Lower bounds from smaller clusters, for charges (−3, +2, +3, −2) of masses (5, 2, 1, 1) in a plane

Four point charges move in a continuous plane, with H = Σ pᵢ²/2mᵢ + Σᵢ<ⱼ qᵢqⱼ/rᵢⱼ and ħ = 1. Particles 1 to 4 have charges −3, +2, +3, −2 and masses 5, 2, 1, 1. E is the bottom of the spectrum, at zero total momentum. Labels such as 12 name groups of particles. Bound E by splitting H.

Bounds are rounded outwards (lower ones down, upper ones up). Gaps, and percentages of them, come from the printed numbers.

If H is split into pieces, E is at least the sum of their ground energies. An attraction −g/r with kinetic energy νk²/2, where the momentum k is conjugate to the separation, has the ground energy −2g²/ν. An isolated pair has ν = 1/mᵢ + 1/mⱼ:
attracting pairs | g | ν | energy alone
12 | 6 | 0.7 | −720/7
13 | 9 | 1.2 | −135
24 | 4 | 1.5 | −64/3
34 | 6 | 2 | −36

Drop the repulsions (14, 23) and divide each particle's kinetic energy equally among its attractions. Rounded down, the pairs get ν₁₂ = 0.35; ν₁₃ = 0.6; ν₂₄ = 0.75; ν₃₄ = 1, so E ≥ −2[36/0.35 + 81/0.6 + 16/0.75 + 36/1] ≥ −590.39. Better, particle 1 gives 0.74 to 12 and 0.26 to 13; 2 gives all to 12; 3 gives 0.92 to 13 and 0.08 to 34; 4 gives 0.43 to 24 and 0.57 to 34. Then ν₁₂ = 0.648; ν₁₃ = 0.972; ν₂₄ = 0.43; ν₃₄ = 0.65, and E ≥ −2[36/0.648 + 81/0.972 + 16/0.43 + 36/0.65] ≥ −462.97.

At zero total momentum p₁ can be eliminated, and any combination Σcₙpₙ with cⱼ − cᵢ = 1 (and c₁ = 0) is conjugate to the separation of i and j. A semidefinite program picks
k₁₂ = p₂ + 0.157p₃ + 0.359p₄, ν₁₂ = 0.641
k₁₃ = 0.123p₂ + p₃ + 0.317p₄, ν₁₃ = 1.086
k₂₄ = −0.224p₂ + 0.086p₃ + 0.776p₄, ν₂₄ = 0.723
k₃₄ = 0.066p₂ − 0.286p₃ + 0.714p₄, ν₃₄ = 1.12
To three decimals, Σνk² is 0.699p₂² + 1.199p₃² + 1.198p₄² + 0.398p₂·p₃ + 0.399p₂·p₄ + 0.4p₃·p₄, and twice the kinetic energy is 0.7p₂² + 1.2p₃² + 1.2p₄² + 0.4p₂·p₃ + 0.4p₂·p₄ + 0.4p₃·p₄. Unrounded, the latter minus the former is positive semidefinite. So E ≥ −2[36/0.641 + 81/1.086 + 16/0.723 + 36/1.12] ≥ −370.05.

A triple can also keep part of a repulsion. Each takes a positive part of the kinetic form, which fixes its three ν (rounded here, with their shares of the isolated values; the rest of each is spent in triples that lack that pair). Its energy is at least inf (hφ)/φ for its Hamiltonian h and any φ > 0 (Barta). Here log φ is a polynomial of 255 terms in compactified distances, and Bernstein expansions verify the infimum. With optimized shares:
123: potential −4.68/r₁₂ − 6.57/r₁₃ + 5.94/r₂₃, with ν₁₂ = 0.4915 (70%), ν₁₃ = 0.8262 (69%), ν₂₃ = 0.7630 (51%). Its pair 13 alone would have −104.5, and the triple is above −106.015.
124: potential −1.32/r₁₂ − 3.84/r₂₄ + 2.1/r₁₄, with ν₁₂ = 0.1973 (28%), ν₂₄ = 0.9467 (63%), ν₁₄ = 0.3585 (30%). Its pair 24 alone would have −31.15, and the triple is above −31.723.
134: potential −2.43/r₁₃ − 5.88/r₃₄ + 3.9/r₁₄, with ν₁₃ = 0.3662 (31%), ν₃₄ = 1.4312 (72%), ν₁₄ = 0.4719 (39%). Its pair 34 alone would have −48.32, and the triple is above −49.275.
234: potential −0.16/r₂₄ − 0.12/r₃₄ + 0.06/r₂₃, with ν₂₄ = 0.05377 (3.6%), ν₃₄ = 0.04916 (2.5%), ν₂₃ = 0.00258 (0.17%). Its pair 24 alone would have −0.9522, and the triple is above −1.511, by a smaller φ of 107 terms.
So E ≥ −106.015 − 31.723 − 49.275 − 1.511 ≥ −188.53.

From above, 200 correlated Gaussians give E ≤ −171.65, in ball arithmetic. Relative to that energy:
pieces | E ≥ | gap | seconds
pairs, equal shares | −590.39 | 244% | –
pairs, tuned shares | −462.97 | 170% | –
pairs, mixed momenta | −370.05 | 116% | 0.04
triples | −188.53 | 9.8% | 230
Thus −188.53 ≤ E ≤ −171.65, from the row for triples. Triples close 91% of the gap that pairs leave.

The rest is uncertified. The triples' own trial energies add up to −185.53, so up to about 18% of their gap comes from bounding them, and the rest from the splitting. With the repulsions dropped, the best triples would give about −358. In the Gaussian state the repulsion is 47.8 (14) and 68.4 (23), or 59% of the pairs' gap of 198.40. Each triple's mean in that state exceeds its bound. The last column is the loss, relative to |E|, of the best splitting without that triple and its copies.
triple | mean | excess, over all copies | loss without it
123 | −100.665 | 5.350 | 38%
124 | −26.812 | 4.911 | 4.7%
134 | −43.120 | 6.155 | 19%
234 | −1.061 | 0.450 | under 0.5%

The relaxations' optimal ⟨1/r⟩, beside the Gaussian state's:
pairs | coupling | pairs' optimum | triples' optimum | Gaussians
12 | −6 | 37.4 | 23 | 24.5
13 | −9 | 33.1 | 24 | 24.0
14 | +6 | dropped | 7.8 | 7.96
23 | +6 | dropped | 8.8 | 11.4
24 | −4 | 22.1 | 13 | 9.55
34 | −6 | 21.4 | 12 | 9.77